Seven quantum particles joined as a network of 12 bonds: bounds from springs

Seven distinguishable particles of mass 1 move in the two-dimensional continuum at zero total momentum. They are bonded along 12, 14, 15, 23, 25, 26, 34, 35, 45, 56, 57, 67, and H = Σpᵢ²/2mᵢ + Σ_bonds v(r), with ħ = 1. Bound the ground-state energy E for v = −1/r and v = r.

Bounds are rounded outwards (lower ones down, upper ones up), and the constants in their formulas in the safe direction. Percentages come from the printed numbers.

If the kinetic energy is at least Σap², with each p conjugate to its bond, then E is at least the sum of the lowest levels e(a) of ap² + v. The naive split divides each particle's 1/2m equally among its bonds. Any springs kr²/2 on the bonds give a split that wastes nothing: if their ground state has ⟨r²⟩ = D on a bond, then a = kD²/2 and p = Σₗ⟨rₗ·r⟩pₗ/⟨r²⟩ (optimized Hall–Post). In the tables D, a and e are rounded down in turn, and sums count each bond of a row. For k = 1 the normal modes' z = ω² solve (z − 3)²(z − 4)(z − 7)(z² − 7z + 8) = 0, and are 1.44, 3, 3, 4, 5.56, 7, so Σω = ΣD ≈ 11.67.
bonds | naive a | D | a
12, 23 | 1/6 + 1/8 = 7/24 | 0.98312 | 0.48326
14, 34 | 1/6 + 1/6 = 1/3 | 1.02308 | 0.52334
15, 35 | 1/6 + 1/12 = 1/4 | 0.91610 | 0.41961
25 | 1/8 + 1/12 = 5/24 | 0.84203 | 0.35450
26 | 1/8 + 1/6 = 7/24 | 0.99964 | 0.49964
45 | 1/6 + 1/12 = 1/4 | 0.92161 | 0.42468
56 | 1/12 + 1/6 = 1/4 | 0.92161 | 0.42468
57 | 1/12 + 1/4 = 1/3 | 1.04079 | 0.54162
67 | 1/6 + 1/4 = 5/12 | 1.09715 | 0.60186

For v = −1/r, scaling gives e(a) = −1/a. The best springs obey k ∝ 1/D^(3/2), solved by iteration (0.06 s) and rounded.
bond | naive e | e at k = 1 | tuned k | D | a | e
12 (×2) | −3.429 | −2.070 | 0.74 | 1.1198 | 0.4639 | −2.156
14 (×2) | −3.000 | −1.911 | 0.67 | 1.2031 | 0.4848 | −2.063
15 (×2) | −4.000 | −2.384 | 0.85 | 1.0257 | 0.4471 | −2.237
25 | −4.800 | −2.821 | 1 | 0.9193 | 0.4225 | −2.367
26 | −3.429 | −2.002 | 0.69 | 1.1776 | 0.4784 | −2.091
45 | −4.000 | −2.355 | 0.82 | 1.0479 | 0.4502 | −2.222
56 | −4.000 | −2.355 | 0.78 | 1.0876 | 0.4613 | −2.168
57 | −3.000 | −1.847 | 0.55 | 1.3727 | 0.5181 | −1.931
67 | −2.400 | −1.662 | 0.48 | 1.4939 | 0.5356 | −1.868
Summing over bonds gives E ≥ −42.487 (naive), −25.772 (k = 1) and −25.559 (tuned k). Parabolas α + 1.66 kr²/2 that touch v lie above it, so envelope theory gives Σα + Σω ≤ −19.174 + 9.926 × √1.66, and E ≤ −6.385. A Gaussian with variances sD has ⟨H⟩ ≤ 2.4813/s − 14.112/√s, so E ≤ −20.064 at s = 0.124. Write it as exp(−ρ²/4s). Any function of this hyperradius ρ sees at most −0.82710∇² − 45.753/ρ in 12 dimensions, the operator that reproduces those terms, so E ≤ −20.916.
Thus −25.559 ≤ E ≤ −20.916. Relative to the best upper bound, the three splits fall short by 103%, 23% and 22%, and the envelope misses by 69%. Tuning the springs closes 4% of the gap left at k = 1.

For v = r, scaling gives e(a) ≥ 1.73721 a^(1/3). The best springs obey k ∝ 1/√D, solved by iteration (0.06 s) and rounded.
bond | naive e | e at k = 1 | tuned k | D | a | e
12 (×2) | 1.152 | 1.36326 | 0.92 | 1.01875 | 0.47741 | 1.35773
14 (×2) | 1.204 | 1.39995 | 0.9 | 1.06815 | 0.51342 | 1.39105
15 (×2) | 1.094 | 1.30057 | 0.96 | 0.94342 | 0.42721 | 1.30837
25 | 1.029 | 1.22948 | 1 | 0.86195 | 0.37147 | 1.24880
26 | 1.152 | 1.37849 | 0.91 | 1.04054 | 0.49263 | 1.37201
45 | 1.094 | 1.30578 | 0.95 | 0.95265 | 0.43108 | 1.31231
56 | 1.094 | 1.30578 | 0.95 | 0.95680 | 0.43484 | 1.31611
57 | 1.204 | 1.41606 | 0.88 | 1.10337 | 0.53566 | 1.41085
67 | 1.297 | 1.46673 | 0.86 | 1.17099 | 0.58962 | 1.45672
Summing over bonds gives E ≥ 13.770 (naive), 16.22988 (k = 1) and 16.23110 (tuned k). Parabolas α + 1.1 kr²/2 that touch v lie above it, so envelope theory gives Σα + Σω ≤ 5.902 + 11.210 × √1.1, and E ≤ 17.660. A Gaussian with variances sD has ⟨H⟩ ≤ 2.8024/s + 15.120 √s, so E ≤ 16.293 at s = 0.516. Functions of its hyperradius see at most −0.93414∇² + 4.4566 ρ in 12 dimensions, so E ≤ 16.278.
Thus 16.23110 ≤ E ≤ 16.278. Relative to the best upper bound, the three splits fall short by 15%, 0.30% and 0.29%, and the envelope misses by 8.5%. Tuning the springs closes 3% of the gap left at k = 1.